Do the charges −1, −1.1 and 3/2 bind at masses 1, 1/4 and 4?

In the 3D continuum (ħ = 1), three particles with masses 1, 1/4 and 4 and charges −1, −1.1 and 3/2 have
H = p₁²/2 + 2p₂² + p₃²/8 + 1.1/r₁₂ − 3/(2r₁₃) − 1.65/r₂₃.
E is the bottom of the spectrum at zero total momentum.

Final and intermediate bounds are rounded outwards (lower ones down, upper ones up), with their coefficients rounded in the safe direction and the masses around a fixed centre up. Percentages come from the printed numbers.

1. The threshold. The atom 13 has reduced mass 0.8 and energy −0.9 and the atom 23 has reduced mass 4/17 and energy −1089/3400, so binding means E < −0.9. Far away, particle 2 feels −0.55/r, which guarantees some binding but not how much.

2. One exponential. Any state's mean energy bounds E from above. Put r₁₂ = x + y, r₁₃ = x + z, r₂₃ = y + z, with volume r₁₂r₁₃r₂₃ dx dy dz. For the weight exp(−αx − βy − γz), let Π = αβγ. In units of 1/Π³, the overlap (the integral of 1) is 2(α + β + γ)(αβ + αγ + βγ) − 4Π, and the integral of 1/r₁₂ is 2α²β² + (α + β + γ)Π. By parts, ψ = e^(−F) has ⟨p²⟩ = ⟨∇²F⟩/2. Between two exponentials with exponents a, b and a′, b′ at a particle, its p² gives (a + b)(a′ + b′) − (ab′ + a′b)(1 − cos θ), with θ the angle there, and the integral of 1 − cos θ₁ is 4α²(β + γ). Take ψ = exp(−4r₁₃ − r₂₃/2).
ψ² has (α, β, γ) = (8, 1, 9), Π = 72 and overlap 2·18·89 − 4·72 = 2916. 1/r₁₂ gives 2·8² + 1296 = 1424, 1/r₁₃ gives 2·72² + 1296 = 11664 and 1/r₂₃ gives 2·9² + 1296 = 1458.
Then p₁² gives 4·11664 = 46656, p₂² gives (1/2)·1458 = 729 and p₃² gives 4·11664 + (1/2)·1458 = 47385. The kinetic energy is (1/2)·46656 + 2·729 + (1/8)·47385 = 245673/8 and the net attraction is −1.1·1424 + (3/2)·11664 + 1.65·1458 = 18335.3.
Multiplying the exponents by λ gives ⟨H⟩ ≤ 10.532λ² − 6.2878λ. At λ ≈ 0.2985, E ≤ −6.2878²/(4·10.532) ≤ −0.9384. That is 4.3% below −0.9.

3. Two exponentials. Take ψ = φ + χ/3, with φ = exp(−8r₁₃ − r₂₃) and χ = exp(2r₁₂ − 7r₁₃ − 5r₂₃).
φ² has (α, β, γ) = (16, 2, 18), Π = 576 and overlap 2·36·356 − 4·576 = 23328. 1/r₁₂ gives 2·32² + 20736 = 22784, 1/r₁₃ gives 2·288² + 20736 = 186624 and 1/r₂₃ gives 2·36² + 20736 = 23328.
Then p₁² gives 8·186624 = 1492992, p₂² gives 23328 and p₃² gives 8·186624 + 23328 = 1516320. The kinetic energy is (1/2)·1492992 + 2·23328 + (1/8)·1516320 = 982692 and the net attraction is −1.1·22784 + (3/2)·186624 + 1.65·23328 = 293364.8.
φχ has (α, β, γ) = (13, 4, 21), Π = 1092 and overlap 2·38·409 − 4·1092 = 26716. 1/r₁₂ gives 2·52² + 41496 = 46904, 1/r₁₃ gives 2·273² + 41496 = 190554 and 1/r₂₃ gives 2·84² + 41496 = 55608. The three 1 − cos θ give 16900, 2176 and 29988.
Then p₁² gives 40·26716 + 16·16900 = 1339040, p₂² gives 3·26716 + 2·2176 = 84500 and p₃² gives 108·26716 − 47·29988 = 1475892. The kinetic energy is (1/2)·1339040 + 2·84500 + (1/8)·1475892 = 2046013/2 and the net attraction is −1.1·46904 + (3/2)·190554 + 1.65·55608 = 325989.8.
χ² has (α, β, γ) = (10, 6, 24), Π = 1440 and overlap 2·40·444 − 4·1440 = 29760. 1/r₁₂ gives 2·60² + 57600 = 64800, 1/r₁₃ gives 2·240² + 57600 = 172800 and 1/r₂₃ gives 2·144² + 57600 = 99072.
Then p₁² gives −2·64800 + 7·172800 = 1080000, p₂² gives −2·64800 + 5·99072 = 365760 and p₃² gives 7·172800 + 5·99072 = 1704960. The kinetic energy is (1/2)·1080000 + 2·365760 + (1/8)·1704960 = 1484640 and the net attraction is −1.1·64800 + (3/2)·172800 + 1.65·99072 = 351388.8.
Relative to φ², the other two have the weights (2/3)·(48/91)³ ≈ 0.09783816 and (1/9)·(2/5)³ = 8/1125. The sums are about 26153.5 for the norm, 1093340 for the kinetic energy and 327758 for the attraction.
Multiplying the exponents by λ gives ⟨H⟩ ≤ 41.805λ² − 12.532λ. At λ ≈ 0.1499, E ≤ −12.532²/(4·41.805) ≤ −0.9391.

4. Bazley's lower bound. Since p₃² = (p₁ + p₂)² = 0.8p₁² − 4p₂² + 5(0.2p₁ + p₂)², the kinetic energy is at least that of masses 5/6 and 1/3 around a fixed centre. Without 1.1/r₁₂ the ground state is exp(−5r₁₃/4 − 0.55r₂₃), at −15/16 − 0.45375 = −1.39125, and the next level is 0.3403125 higher. The bare ground state has ⟨r₁₂⟩ = 3/(5/2) + 3/1.1 − (3·(5/4)² + 7·(5/4)·0.55 + 3·0.55²)/(2·1.8³) ≤ 3.035, so by Cauchy–Schwarz 1.1/r₁₂ is at least 1.1/3.035 times its projector. That lifts this one state and leaves the next level where it is.
E ≥ −1.39125 + min(1.1/3.035, 0.3403125) ≥ −1.0510.

Result: −1.0510 ≤ E ≤ −0.9391. The system is bound by at least 0.9391 − 0.9 = 0.0391, or about 4.3% of the atom's binding energy. A large basis gives −0.9404 (uncertified), so the proof finds about 97% of the binding.
Step 3's state has ⟨1/r₁₂⟩ ≤ 0.160, ⟨1/r₁₃⟩ ≈ 1.18 and ⟨1/r₂₃⟩ ≈ 0.169. So it stays below −0.9 while the coefficient of 1/r₁₂ is under 1.1 + 0.0391/0.160 ≥ 1.34.

Second case. Three particles with masses 1, 1/4 and 4 and charges −1, −1.2 and 3/2 have
H = p₁²/2 + 2p₂² + p₃²/8 + 1.2/r₁₂ − 3/(2r₁₃) − 1.8/r₂₃.

1. The threshold. The atom 13 has reduced mass 0.8 and energy −0.9 and the atom 23 has reduced mass 4/17 and energy −162/425, so binding means E < −0.9. Far away, particle 2 feels −0.6/r, which guarantees some binding but not how much.

2. One exponential. Take ψ = exp(−7r₁₃/2 − r₂₃/2).
ψ² has (α, β, γ) = (7, 1, 8), Π = 56 and overlap 2·16·71 − 4·56 = 2048. 1/r₁₂ gives 2·7² + 896 = 994, 1/r₁₃ gives 2·56² + 896 = 7168 and 1/r₂₃ gives 2·8² + 896 = 1024.
Then p₁² gives (7/2)·7168 = 25088, p₂² gives (1/2)·1024 = 512 and p₃² gives (7/2)·7168 + (1/2)·1024 = 25600. The kinetic energy is (1/2)·25088 + 2·512 + (1/8)·25600 = 16768 and the net attraction is −1.2·994 + (3/2)·7168 + 1.8·1024 = 11402.4.
Multiplying the exponents by λ gives ⟨H⟩ ≤ 8.1875λ² − 5.5675λ. At λ = 0.34, E ≤ −5.5675²/(4·8.1875) ≤ −0.9464. That is 5.2% below −0.9.

3. Two exponentials. Take ψ = φ + χ/4, with φ = exp(−7r₁₃ − r₂₃) and χ = exp(2r₁₂ − 6r₁₃ − 5r₂₃).
φ² has (α, β, γ) = (14, 2, 16), Π = 448 and overlap 2·32·284 − 4·448 = 16384. 1/r₁₂ gives 2·28² + 14336 = 15904, 1/r₁₃ gives 2·224² + 14336 = 114688 and 1/r₂₃ gives 2·32² + 14336 = 16384.
Then p₁² gives 7·114688 = 802816, p₂² gives 16384 and p₃² gives 7·114688 + 16384 = 819200. The kinetic energy is (1/2)·802816 + 2·16384 + (1/8)·819200 = 536576 and the net attraction is −1.2·15904 + (3/2)·114688 + 1.8·16384 = 182438.4.
φχ has (α, β, γ) = (11, 4, 19), Π = 836 and overlap 2·34·329 − 4·836 = 19028. 1/r₁₂ gives 2·44² + 28424 = 32296, 1/r₁₃ gives 2·209² + 28424 = 115786 and 1/r₂₃ gives 2·76² + 28424 = 39976. The three 1 − cos θ give 11132, 1920 and 21660.
Then p₁² gives 28·19028 + 14·11132 = 688632, p₂² gives 3·19028 + 2·1920 = 60924 and p₃² gives 88·19028 − 41·21660 = 786404. The kinetic energy is (1/2)·688632 + 2·60924 + (1/8)·786404 = 1128929/2 and the net attraction is −1.2·32296 + (3/2)·115786 + 1.8·39976 = 206880.6.
χ² has (α, β, γ) = (8, 6, 22), Π = 1056 and overlap 2·36·356 − 4·1056 = 21408. 1/r₁₂ gives 2·48² + 38016 = 42624, 1/r₁₃ gives 2·176² + 38016 = 99968 and 1/r₂₃ gives 2·132² + 38016 = 72864.
Then p₁² gives −2·42624 + 6·99968 = 514560, p₂² gives −2·42624 + 5·72864 = 279072 and p₃² gives 6·99968 + 5·72864 = 964128. The kinetic energy is (1/2)·514560 + 2·279072 + (1/8)·964128 = 935940 and the net attraction is −1.2·42624 + (3/2)·99968 + 1.8·72864 = 229958.4.
Relative to φ², the other two have the weights (1/2)·(112/209)³ ≈ 0.07694585 and (1/16)·(14/33)³ ≈ 0.004772240. The sums are about 17950.3 for the norm, 584476 for the kinetic energy and 199454 for the attraction.
Multiplying the exponents by λ gives ⟨H⟩ ≤ 32.561λ² − 11.111λ. At λ ≈ 0.1706, E ≤ −11.111²/(4·32.561) ≤ −0.9478.

4. Bazley's lower bound. Since p₃² = (p₁ + p₂)² = 3p₁²/4 − 3p₂² + 4((1/4)p₁ + p₂)², the kinetic energy is at least that of masses 0.843 and 4/13 around a fixed centre. Without 1.2/r₁₂ the ground state is exp(−1.2645r₁₃ − 36r₂₃/65), at −0.948375 − 162/325 = −150471/104000, and the next level is 243/650 higher. The bare ground state has ⟨r₁₂⟩ = 3/2.529 + 3/(72/65) − (3·1.2645² + 7·1.2645·(36/65) + 3·(36/65)²)/(2·(47277/26000)³) ≤ 3.012, so by Cauchy–Schwarz 1.2/r₁₂ is at least 1.2/3.012 times its projector.
E ≥ −150471/104000 + min(1.2/3.012, 243/650) ≥ −1.0730.

Result: −1.0730 ≤ E ≤ −0.9478. The system is bound by at least 0.9478 − 0.9 = 0.0478, or about 5.3% of the atom's binding energy. A large basis gives −0.9494 (uncertified), so the proof finds about 97% of the binding.
Step 3's state has ⟨1/r₁₂⟩ ≤ 0.177, ⟨1/r₁₃⟩ ≈ 1.18 and ⟨1/r₂₃⟩ ≈ 0.188. So it stays below −0.9 while the coefficient of 1/r₁₂ is under 1.2 + 0.0478/0.177 ≥ 1.47.